Making a bootstrap see the offset charge of a Cooper-pair box with Josephson energy −cos φ − cos 3φ

An island has H = 4(n − g)² + V in units of e²/2C, with V = −cos φ − cos 3φ and offset charge g = 0.5. The phase has period 2π, and n = −i d/dφ counts Cooper pairs, with no cut-off. Bound the ground energy E₀.

Bounds, including those on the charging energy, ε and the shift, are rounded outwards (lower ones down, upper ones up). Gaps and percentages come from the printed numbers.

The charging energy is 4n² − 4n + 1. With u = exp(iφ), n − g has the same commutators as n, so squares alone can't prove more than the ground energy at g = 0. But charges are integers, which makes P = n(n − 1) nonnegative.

Subtracting
  2.5n(n − 1)
leaves the charging energy 1.5n² − 1.5n + 1, which is at least 0.625 for all real n. Its offset can only raise the energy, so E₀ ≥ 0.625 + min ε, where ε is the local energy of any exp F under 1.5n² + V. Take
  F = 0.55 cos φ + 0.06 cos 3φ
  ∂F = −0.55 sin φ − 0.18 sin 3φ
  ε = −0.251175 − 0.175 cos φ + 0.078375 cos 2φ − 0.19 cos 3φ + 0.1485 cos 4φ + 0.0243 cos 6φ
A sum of squares proves ε ≥ −0.47, so E₀ ≥ 0.155. On the charge states −1, 0, 1, 2,
  H = [9, −0.5, 0, −0.5; −0.5, 1, −0.5, 0; 0, −0.5, 1, −0.5; −0.5, 0, −0.5, 9],
and the vector (0.06, 1, 1, 0.06) gives E₀ ≤ 0.469.

Level L imposes ⟨O†O⟩ ≥ 0 on products of up to L of V's exponentials, or up to L − 1 and one charge, and ⟨O†PO⟩ ≥ 0 on products of up to L − 1. The duals are checked exactly. The gap is the distance to the best upper bound, relative to the shift E₀(g) − E₀(0) ≈ 0.589.

L | free moments | lower bound without P | with P | gap | seconds
1 | 9 | −0.22 | 0.14 | 0.53 | 0.01
2 | 26 | −0.1371 | 0.4462 | 0.0099 | 0.03
3 | 44 | −0.1369022 | 0.4520292 | 1.6×10⁻⁵ | 0.09
4 | 62 | −0.13690209 | 0.45203839 | 1.7×10⁻⁸ | 0.2

A trial state with |n| ≤ 30 gives E₀ ≤ 0.45203840. At g = 0, the last bound without P and a similar trial state put E₀(0) in [−0.13690209, −0.13690208], so the shift lies in [0.58894047, 0.58894049]. At level 2 the heaviest term with P is about 3.1 O†PO, with O ≈ 1 − 0.1u − 0.1u⁻¹, rounded to tenths and without any smaller terms.

kept at level 2 (selected cases) | lower bound | part of the full gain
no P | −0.1371 | 0%
only ⟨P⟩ ≥ 0 | 0.2908 | 73.4%
everything | 0.4462 | 100%

The last optimum without P has ⟨n⟩ = g and ⟨n(n − 1)⟩ = −0.22, which no integer charge allows.

As the offset varies:

g | E₀, from level 2 and a trial state
0.1 | [−0.10220, −0.10169]
0.2 | [0.00089, 0.00167]
0.3 | [0.1621, 0.1634]
0.4 | [0.3480, 0.3502]